Casimir inequalities for the spin-½ Heisenberg isosceles triangular tube

Each cell n ∈ ℤ has spins aₙ, bₙ and cₙ of length ½ (ħ = 1), and

H = Σₙ [4 (aₙ·aₙ₊₁ + bₙ·bₙ₊₁ + cₙ·cₙ₊₁) + aₙ·bₙ + bₙ·cₙ + 2 aₙ·cₙ].

Bound the ground-state energy per cell, e, in exact rationals by adding angular momenta.

Bounds and percentage ranges are rounded outwards (lower ends down, upper ends up), but a fraction's decimal after ≈ is rounded to the nearest. The gap and percentages come from the printed bounds.

Averaged over n, let x = ⟨aₙ·aₙ₊₁ + cₙ·cₙ₊₁⟩/2, y = ⟨bₙ·bₙ₊₁⟩, z = ⟨aₙ·bₙ + bₙ·cₙ⟩/2 and u = ⟨aₙ·cₙ⟩, so that e = 8x + 4y + 2z + 2u. A block here is two groups of spins, with one coupling inside each and one between them. The pairs in a group of total length A add up to [A(A + 1) − Σs(s + 1)]/2, and groups of lengths A ≥ B have a scalar product in [−B(A + 1), AB]. A block's lowest level, averaged over its images under the lattice's symmetries, is a linear inequality on the means, and a linear program combines these.

Single bonds give x ≥ −3/4, y ≥ −3/4, z ≥ −3/4 and u ≥ −3/4, so e ≥ −6 − 3 − 3/2 − 3/2 = −12.

Blocks of three spins:
- a₂·(a₁ + a₃) ≥ −½×(1 + 1), so x ≥ −1/2 (the last optimum had −3/4).
- a₁·(c₁ + a₂) ≥ −½×(1 + 1), so x + u ≥ −1 (was −3/2).
- b₂·(b₁ + b₃) ≥ −½×(1 + 1), so y ≥ −1/2 (was −3/4).
- (a₁ + b₁ + c₁)² ≥ 3/4 (spin ½ or more) puts its three pairs' sum at or above (3/4 − 3×3/4)/2, so 2z + u ≥ −3/4 (was −9/4).
Then e = 7x + (x + u) + 4y + (2z + u) ≥ −7/2 − 1 − 2 − 3/4 = −29/4 = −7.25. An optimal point is x = −1/2, y = −1/2, z = −1/8, u = −1/2.

Blocks of four spins:
- a₂·(a₁ + c₂ + a₃) ≥ −½×(3/2 + 1), so 2x + u ≥ −5/4 (was −3/2).
Then e = 6x + (2x + u) + 4y + (2z + u) ≥ −3 − 5/4 − 2 − 3/4 = −7. An optimal point is x = −1/2, y = −1/2, z = −1/4, u = −1/4. Such blocks of five or six gain nothing in x, y, z and u alone.

Bring in the uncoupled p = ⟨aₙ·cₙ₊₁ + cₙ·aₙ₊₁⟩/2, q = ⟨aₙ·bₙ₊₁ + bₙ·aₙ₊₁ + bₙ·cₙ₊₁ + cₙ·bₙ₊₁⟩/4 and r = ⟨aₙ·aₙ₊₂ + cₙ·cₙ₊₂⟩/2, which must cancel in the end:
- With a₁ + b₂ + c₂ + a₃ of length 0, 1 or 2, 4 a₂·(a₁ + b₂ + c₂ + a₃) + a₁·b₂ + a₁·c₂ + a₁·a₃ + b₂·c₂ + b₂·a₃ + c₂·a₃ is at least 0 − 3/2 = −3/2, −4 − 1/2 = −9/2 or −6 + 3/2 = −9/2, so 8x + 5z + 4u + 2p + 2q + r ≥ −9/2.
- With b₁ + c₁ of length 0 or 1, −2 a₂·(b₁ + c₁) + b₁·c₁ is at least 0 − 3/4 = −3/4 or −1 + 1/4 = −3/4, so z − 2p − 2q ≥ −3/4.
- a₁·a₃ ≤ ½×½, so r ≤ 1/4.
Then e = 4x + (1/3)(8x + 5z + 4u + 2p + 2q + r) + (2/3)(2x + u) + 4y + (1/3)(z − 2p − 2q) − (1/3)r ≥ −2 − 3/2 − 5/6 − 2 − 1/4 − 1/12 = −20/3 ≈ −6.6667. An optimal point is x = −1/2, y = −1/2, z = −1/12, u = −1/4, p = 1/4, q = 1/12, r = 1/4.

All two-group blocks of up to six among seven consecutive spins (ordered a₁, b₁, c₁, a₂, …), with 10 unknowns, give e ≥ −153/23 ≈ −6.6522 from 8 inequalities, a separate certificate that is not printed. The uncoupled p, q and r were picked with hindsight, by trying subsets of the means in this program's certificate.

From above, take products of blocks in which two groups at full length are coupled to their least total spin. The projection theorem gives the moments, and a bond between blocks has their product. Periods of 1, 2 and 3 cells were searched.
- Single spins, repeated every two cells: point a₁, b₂, c₂ up and b₁, c₁, a₂ down. Then x = −1/4, y = −1/4, z = (−2×1/4 + 2×1/4)/4 = 0 and u = −1/4, so e ≤ −7/2 = −3.5.
- Pairs, repeated every two cells: couple a₁ with a₂ to a singlet, so that ⟨a₁·a₂⟩ = −3/4; likewise b₁ with b₂; likewise c₁ with c₂. Then x = (−2×3/4 + 2×0)/4 = −3/8, y = (−3/4 + 0)/2 = −3/8, z = 0 and u = 0, so e ≤ −9/2 = −4.5.
- Up to four spins: nothing lower was found.

Numerically, weighted clusters of 13 spins certify e ≥ −6.140 (2 s for the best cluster tried), and a matrix-product state of bond dimension 32 certifies e ≤ −5.668 (2 s). The gap between the rational bounds −153/23 (from all two-group blocks) and −9/2 is 2.15, about 38% of |e| ≈ 5.668. By the numerical bounds, the rational lower bound's own error is 23 to 46% of that gap.

The matrix-product state has x = −0.4109, y = −0.4370, z = −0.0417, u = −0.2748, p = 0.1801, q = 0.0315 and r = 0.1712 (uncertified). Its excess over −20/3, which includes its own error, is the sum of each inequality's slack times its multiplier:

inequality | slack | multiplier | product
x ≥ −1/2 | 0.0891 | 4 | 0.3564
8x + 5z + 4u + 2p + 2q + r ≥ −9/2 | 0.4995 | 1/3 | 0.1665
2x + u ≥ −5/4 | 0.1534 | 2/3 | 0.1023
y ≥ −1/2 | 0.0630 | 4 | 0.2520
z − 2p − 2q ≥ −3/4 | 0.2851 | 1/3 | 0.0950
r ≤ 1/4 | 0.0788 | 1/3 | 0.0263

These products, from the rounded means, add up to 0.9985.

With coupling J on the u bonds, e = 8x + 4y + 2z + Ju. Keep to coupled pairs. Other blocks then matter too:
- a₂·(a₁ + b₂ + a₃) ≥ −½×(3/2 + 1), so 2x + z ≥ −5/4.

J | optimal x, y, z, u | e ≥
0 to 5 | −1/2, −1/2, −1/4, −1/4 | −13/2 − (1/4)J
5 to 16 | −1/4, −1/2, 0, −3/4 | −4 − (3/4)J